A Coulomb centre in an anisotropic trap

A particle in three dimensions has H = p₁² + (1/4)p₂² + (9/4)p₃² − 2/r + 4x² + 4y² + 4z², with ħ = 1 and momenta p₁, p₂, p₃ along x, y, z. Enclose its lowest energy E₀.

Bounds are rounded outwards (lower ones down, upper ones up). Gaps and percentages come from the rounded numbers as printed.

Split the coefficient of pᵢ² as sᵢ² + tᵢ². Expanding Σ‖(sᵢ∂ᵢ + κxᵢ/r)ψ‖² ≥ 0 gives Σsᵢ²pᵢ² ≥ (κ/r)Σsᵢ(1 − xᵢ²/r²) − κ², and the last sum is at least that of the two smallest sᵢ, so κ can be set to cancel the Coulomb term. The rest of each kinetic term goes to the trap, as t²p² + w²x² ≥ tw.

All of the kinetic energy: s = (1, 1/2, 3/2) needs κ = 2/(1/2 + 1) = 4/3, so E₀ ≥ −16/9 > −1.78.

One share for all axes: s = (4/5, 2/5, 6/5) leaves t = (3/5, 3/10, 9/10), and needs κ = 2/(2/5 + 4/5) = 5/3, so E₀ ≥ −25/9 + 6/5 + 3/5 + 9/5 = 37/45 > 0.82.

A share for each axis: s = (4/5, 6/13, 9/10) leaves t = (3/5, 5/26, 6/5), and needs κ = 2/(6/13 + 4/5) = 65/41, so E₀ ≥ −4225/1681 + 6/5 + 5/13 + 12/5 > 1.47.

A radial state sees the averages over the axes, (7/6)(−∇² + V) with V = 24r²/7 − 12/(7r); call the bracket's lowest level ε. The state ψ = e^(−a²r²/2) has ⟨rⁿ⁺²⟩/⟨rⁿ⟩ = (n + 3)/(2a²) and ⟨r⟩ = 2/(√π·a), and kinetic energy 3a²/2. So ⟨−∇² + V⟩ = 3a²/2 + 36/(7a²) − 24a/(7√π), which has a minimum near a = 1.56, and a = 3/2 gives ε ≤ 27/8 + 16/7 − 36/(7√π) < 2.76. Hence, from the unrounded value, E₀ ≤ (7/6)ε ≤ 317/48 − 6/√π < 3.22.

So 1.47 ≤ E₀ ≤ 3.22, a gap of 41% of the kinetic energy (4.27). Numerically (uncertified) E₀ ≈ 2.316. On the same scale the lower bounds −1.78, 0.82 and 1.47 miss it by 96%, 35% and 20%, and the upper by 21%.